The order of the low levels of LiH₃⁴⁺ (60° rhombus, R = 1.5 bohr)

Two electrons move in the continuum around fixed nuclei: H(1), Li, H(2) and H(3) go round a rhombus of side R, whose angle at H(1) is 60°, where R = 1.5. In atomic units Ĥ = h₁ + h₂ + 1/r₁₂, with h = −∇²/2 − 1/r_H(1) − 3/r_Li − 1/r_H(2) − 1/r_H(3). Energies omit the nuclear repulsion, 2·1/1.5 + 3·3/1.5 + 1/2.598 ≈ 7.718. The point group is C2v, with H(1) at (0, 1.30, −0.25), Li at (0, 0, 0.50), H(2) at (0, −1.30, −0.25) and H(3) at (0, 0, −1.00). Levels are numbered 1¹A₁, 2¹A₁, … in each sector. How much of their order can be proved?

Bounds are rounded outwards (lower ones down, upper ones up). Gaps come from the printed numbers.

The states of h below −0.87 are counted by the eigenvalues above 1 of its Birman–Schwinger kernel. Expanding that in 2024 Sturmians, with a bound on the rest, shows that eigenvalue number 30 is at most 0.977, so there are only 29: 12×a₁ + 7×b₂ + 7×b₁ + 3×a₂. Gaussian orbitals |i⟩ approximate those, and 3×a₁ + b₂ + b₁ more allow for correlation. Bounds on their residuals prove h ≥ Σ eᵢ|i⟩⟨i| − 0.87(1 − P), where P projects on all 34. These are the main ones used below, with their radius about the centre of charge, their mean inverse distance from each kind of centre (which shows where they sit) and their e:

orbital | √⟨r²⟩ | ⟨1/r_H(1)⟩ | ⟨1/r_Li⟩ | ⟨1/r_H(3)⟩ | e
1a₁ | 0.737 | 0.68 | 2.97 | 0.69 | −6.526
2a₁ | 1.25 | 0.78 | 0.95 | 1.26 | −3.638
1b₂ | 1.42 | 0.94 | 0.83 | 0.67 | −3.317
1b₁ | 1.45 | 0.59 | 0.88 | 0.64 | −2.802
3a₁ | 1.8 | 0.66 | 0.83 | 0.60 | −2.584
4a₁ | 1.9 | 0.63 | 0.68 | 0.77 | −2.158
2b₂ | 2.0 | 0.61 | 0.66 | 0.57 | −1.984
5a₁ | 2.2 | 0.53 | 0.64 | 0.59 | −1.840

Without repulsion a configuration has its bare energy, the sum of its e. A state with an electron outside P is only known to lie above −6.526 − 0.87 = −7.396, a ceiling on every bound from these orbitals. Bazley's projection restores part of the repulsion: by Cauchy–Schwarz, 1/r₁₂ is at least the operator that is (Q r₁₂ Q)⁻¹ on a set Q of configurations and 0 elsewhere, so that replacement lowers every level. Here Q holds all 1156 products, and the true Ĥ in the same space gives upper bounds (24 s). Each gap is relative to the level's distance below the one-electron ion at −6.524.

level | leading configuration (uncertified) | its bare energy | lower | upper | gap
1¹A₁ | (1a₁)² 96% | −6.526 − 6.526 = −13.052 | −11.499 | −11.344 | 3.2%
1³A₁ | 1a₁ 2a₁ 98% | −6.526 − 3.638 = −10.164 | −9.470 | −9.448 | 0.75%
2¹A₁ | 1a₁ 2a₁ 94% | −6.526 − 3.638 = −10.164 | −9.336 | −9.261 | 2.7%
1³B₂ | 1a₁ 1b₂ 98% | −6.526 − 3.317 = −9.843 | −9.147 | −9.119 | 1.1%
1¹B₂ | 1a₁ 1b₂ 96% | −6.526 − 3.317 = −9.843 | −9.084 | −9.030 | 2.2%
1³B₁ | 1a₁ 1b₁ 96% | −6.526 − 2.802 = −9.328 | −8.611 | −8.591 | 0.97%
1¹B₁ | 1a₁ 1b₁ 93% | −6.526 − 2.802 = −9.328 | −8.543 | −8.502 | 2.1%
2³A₁ | 1a₁ 3a₁ 96% | −6.526 − 2.584 = −9.110 | −8.484 | −8.463 | 1.1%
3¹A₁ | 1a₁ 3a₁ 90% | −6.526 − 2.584 = −9.110 | −8.428 | −8.382 | 2.5%
3³A₁ | 1a₁ 4a₁ 94% | −6.526 − 2.158 = −8.684 | −8.107 | −8.082 | 1.6%
4¹A₁ | 1a₁ 4a₁ 87% | −6.526 − 2.158 = −8.684 | −8.080 | −8.040 | 2.6%
2³B₂ | 1a₁ 2b₂ 94% | −6.526 − 1.984 = −8.510 | −7.955 | −7.930 | 1.8%
2¹B₂ | 1a₁ 2b₂ 89% | −6.526 − 1.984 = −8.510 | −7.933 | −7.898 | 2.5%
4³A₁ | 1a₁ 5a₁ 82% | −6.526 − 1.840 = −8.366 | −7.880 | −7.860 | 1.5%

The same calculation puts every other level at −7.841 or above, so exactly 7·1 + 7·3 = 28 states lie lower, counting each level's spin and spatial degeneracy. The proved order is 1¹A₁ < 1³A₁ < 2¹A₁ < 1³B₂ < 1¹B₂ < 1³B₁ < 1¹B₁ < 2³A₁ < 3¹A₁ < 3³A₁ < 4¹A₁ < {2³B₂, 2¹B₂} < 4³A₁, with overlapping enclosures in braces.

Separate Temple–Lehmann bounds with correlated Gaussians narrow 1¹A₁ to [−11.3566523, −11.3566403], 1³A₁ to [−9.450423, −9.450304], 2¹A₁ to [−9.27185, −9.27138] and 1³B₂ to [−9.1225676, −9.1225016].

Where one configuration makes up at least half of both a triplet and a singlet of the same symmetry, the best of these enclosures test Hund's rule. The means are those of the pure configuration in each spin:

configuration | levels | ⟨r₁₂⟩ | ⟨1/r₁₂⟩ | singlet − triplet | lower level
1a₁ 2a₁ | 1³A₁, 2¹A₁ | 1.56, 1.44 | 0.737, 0.944 | [0.178454, 0.179043] | triplet
1a₁ 1b₂ | 1³B₂, 1¹B₂ | 1.55, 1.43 | 0.750, 0.879 | [0.0385016, 0.0925676] | triplet
1a₁ 1b₁ | 1³B₁, 1¹B₁ | 1.52, 1.40 | 0.779, 0.925 | [0.048, 0.109] | triplet
1a₁ 3a₁ | 2³A₁, 3¹A₁ | 1.72, 1.67 | 0.676, 0.803 | [0.035, 0.102] | triplet
1a₁ 4a₁ | 3³A₁, 4¹A₁ | 1.89, 1.86 | 0.628, 0.686 | [0.002, 0.067] | triplet
1a₁ 2b₂ | 2³B₂, 2¹B₂ | 1.97, 1.94 | 0.612, 0.671 | [−0.003, 0.057] | undecided